A sum of squares for a Heisenberg magnet on an open ladder of four rungs

Site i has spin sᵢ and spin vector Sᵢ (ħ = 1). Enclose the lowest eigenvalue E₀ of
  (a) H = 4S₁·S₂ + 4S₁·S₃ + 4S₂·S₄ + 3S₃·S₄ + 3S₃·S₅ + 3S₄·S₆ + 3S₅·S₆ + 3S₅·S₇ + 3S₆·S₈ + S₇·S₈, with all spins 1/2
  (b) H = 3S₁·S₂ + S₁·S₃ + S₂·S₄ + S₃·S₄ + 3S₃·S₅ + 3S₄·S₆ + S₅·S₆ + S₅·S₇ + S₆·S₈ + 3S₇·S₈, with all spins 1/2

Bounds are rounded outwards (lower ones down, upper ones up). Percentages come from the rounded numbers as printed.

(a) The aim is to write the energy as a constant plus squares A†A, whose means cannot be negative. Write [i j] for 4Sᵢ·Sⱼ. For spins ½, [i j]² = 3 − 2[i j] and [i j][j k] + [j k][i j] = 2[i k]. H is unchanged by the site permutation (1 2)(3 4)(5 6)(7 8). Average the ground state over the group that this generates, and write ≃ between operators that then have equal means. Let K = 4H ≃ 4[1 2] + 8[1 3] + 3[3 4] + 6[3 5] + 3[5 6] + 6[5 7] + [7 8], and take
  A₁ = 4 + [5 7] + [7 8]
    A₁² = 22 + 6[5 7] + 6[7 8] + 2[5 8]
  A₂ = 7 + [3 5] + [5 6] + 2[5 7]
    A₂² = 67 + 12[3 5] + 12[5 6] + 20[5 7] + 2[3 6] + 4[3 7] + 4[6 7] ≃ 67 + 12[3 5] + 12[5 6] + 20[5 7] + 2[3 6] + 4[3 7] + 4[5 8]
  A₃ = 4 + [1 2] + [2 4]
    A₃² = 22 + 6[1 2] + 6[2 4] + 2[1 4] ≃ 22 + 6[1 2] + 6[1 3] + 2[1 4]
  A₄ = 11 + 3[1 3] + 2[3 4] + 2[3 5]
    A₄² = 172 + 48[1 3] + 36[3 4] + 36[3 5] + 12[1 4] + 12[1 5] + 8[4 5] ≃ 172 + 48[1 3] + 36[3 4] + 36[3 5] + 12[1 4] + 12[1 5] + 8[3 6]
Let W = 2A₁² + 3A₂² + 8A₃² + A₄², and compare it with the energy term by term:
operator | coefficient in W | in 12K
[1 2] | 8·6 = 48 | 48
[1 3] | 8·6 + 48 = 96 | 96
[3 4] | 36 | 36
[3 5] | 3·12 + 36 = 72 | 72
[5 6] | 3·12 = 36 | 36
[5 7] | 2·6 + 3·20 = 72 | 72
[7 8] | 2·6 = 12 | 12
[5 8] | 2·2 + 3·4 = 16 | 0
[3 6] | 3·2 + 8 = 14 | 0
[3 7] | 3·4 = 12 | 0
[1 4] | 8·2 + 12 = 28 | 0
[1 5] | 12 | 0
1 | 2·22 + 3·67 + 8·22 + 172 = 593 | 0
So 12K ≃ W − 593 − 16[5 8] − 14[3 6] − 12[3 7] − 28[1 4] − 12[1 5]. As ⟨W⟩ ≥ 0 and each bracket is −3 or 1, 4E₀ ≥ (−593 − 16 − 14 − 12 − 28 − 12)/12 = −225/4 = −56.25.

For an upper bound, take 3a + 3b + 2c + 2d, where a = (1,2)(3,4)(5,7)(6,8), b = (1,3)(2,4)(5,7)(6,8), c = (1,2)(3,5)(4,6)(7,8), d = (1,3)(2,4)(5,6)(7,8) are products of singlets (↑↓ − ↓↑)/√2. Between two of them, Sᵢ·Sⱼ is −3/4 or 3/4 times the overlap if their bonds link i to j in an odd or even number of steps, and otherwise 0. So
  ⟨a|H|a⟩ = (3/4)(−4 − 3 − 3 − 3) = −39/4
  ⟨a|b⟩ = 1/2, ⟨a|H|b⟩ = (3/8)(−4 − 4 − 4 − 3 − 3 − 3) = −63/8
  ⟨a|c⟩ = 1/4, ⟨a|H|c⟩ = (3/16)(−4 − 3 − 3 − 3 − 3 − 3 − 3 − 1) = −69/16
  ⟨a|d⟩ = 1/4, ⟨a|H|d⟩ = (3/16)(−4 − 4 − 4 − 3 − 3 − 3 − 3 − 1) = −75/16
  ⟨b|H|b⟩ = (3/4)(−4 − 4 − 3 − 3) = −21/2
  ⟨b|c⟩ = 1/8, ⟨b|H|c⟩ = (3/32)(−4 − 4 − 4 − 3 − 3 − 3 − 3 − 3 − 3 − 1) = −93/32
  ⟨b|d⟩ = 1/2, ⟨b|H|d⟩ = (3/8)(−4 − 4 − 3 − 3 − 3 − 1) = −27/4
  ⟨c|H|c⟩ = (3/4)(−4 − 3 − 3 − 1) = −33/4
  ⟨c|d⟩ = 1/4, ⟨c|H|d⟩ = (3/16)(−4 − 4 − 4 − 3 − 3 − 3 − 3 − 1) = −75/16
  ⟨d|H|d⟩ = (3/4)(−4 − 4 − 3 − 1) = −9
and ⟨H⟩ = [9·(−39/4) + 18·(−63/8) + 12·(−69/16) + 12·(−75/16) + 9·(−21/2) + 12·(−93/32) + 12·(−27/4) + 4·(−33/4) + 8·(−75/16) + 4·(−9)]/[9 + 18·(1/2) + 12·(1/4) + 12·(1/4) + 9 + 12·(1/8) + 12·(1/2) + 4 + 8·(1/4) + 4] = −5235/404 ≤ −12.9579.

Hence −14.0625 ≤ E₀ ≤ −12.9579, a gap of 8.5% of the trial energy's depth below the spectrum's mean (at 0). Numerically (uncertified) E₀ ≈ −13.3697, so the lower bound has 63% of the slack.

(b) H is unchanged by the site permutations (1 2)(3 4)(5 6)(7 8) and (1 7)(2 8)(3 5)(4 6). Average the ground state over the group that these generate, and write ≃ between operators that then have equal means. Let K = 4H ≃ 6[1 2] + 4[1 3] + 2[3 4] + 6[3 5], and take
  A₁ = 6 + 2[1 2] − [2 6]
    A₁² = 51 + 16[1 2] − 14[2 6] − 4[1 6] ≃ 51 + 16[1 2] − 14[1 5] − 4[1 6]
  A₂ = 12 + 4[1 2] + 3[1 3] − [1 4] + 2[1 5]
    A₂² = 234 + 64[1 2] + 54[1 3] − 26[1 4] + 40[1 5] + 24[2 3] − 8[2 4] + 16[2 5] − 6[3 4] + 12[3 5] − 4[4 5] ≃ 234 + 64[1 2] + 46[1 3] − 2[1 4] + 40[1 5] + 16[1 6] − 6[3 4] + 12[3 5] − 4[3 6]
  A₃ = 10 + [2 4] + [3 4] + 3[4 6]
    A₃² = 133 + 18[2 4] + 18[3 4] + 42[4 6] + 2[2 3] + 6[2 6] + 6[3 6] ≃ 133 + 18[1 3] + 18[3 4] + 42[3 5] + 2[1 4] + 6[1 5] + 6[3 6]
Let W = 4A₁² + A₂² + 3A₃²:
operator | in W | in 24K
[1 2] | 4·16 + 64 = 128 | 144
[1 3] | 46 + 3·18 = 100 | 96
[3 4] | −6 + 3·18 = 48 | 48
[3 5] | 12 + 3·42 = 138 | 144
[1 5] | 4·(−14) + 40 + 3·6 = 2 | 0
[1 6] | 4·(−4) + 16 = 0 | 0
[1 4] | −2 + 3·2 = 4 | 0
[3 6] | −4 + 3·6 = 14 | 0
1 | 4·51 + 234 + 3·133 = 837 | 0
So 24K ≃ W − 837 + 16[1 2] − 4[1 3] + 6[3 5] − 2[1 5] − 4[1 4] − 14[3 6]. Thus 4E₀ ≥ (−837 − 48 − 4 − 18 − 2 − 4 − 14)/24 = −309/8 = −38.625.

For an upper bound, take a + 4b, where a = (1,2)(3,4)(5,6)(7,8), b = (1,2)(3,5)(4,6)(7,8). So
  ⟨a|H|a⟩ = (3/4)(−3 − 1 − 1 − 3) = −6
  ⟨a|b⟩ = 1/2, ⟨a|H|b⟩ = (3/8)(−3 − 1 − 3 − 3 − 1 − 3) = −21/4
  ⟨b|H|b⟩ = (3/4)(−3 − 3 − 3 − 3) = −9
and ⟨H⟩ = [−6 + 8·(−21/4) + 16·(−9)]/[1 + 8·(1/2) + 16] = −64/7 ≤ −9.1428.

Hence −9.6563 ≤ E₀ ≤ −9.1428, a gap of 5.6% of the trial energy's depth below the spectrum's mean (at 0). Numerically E₀ ≈ −9.3251, so the lower bound has 64% of the slack.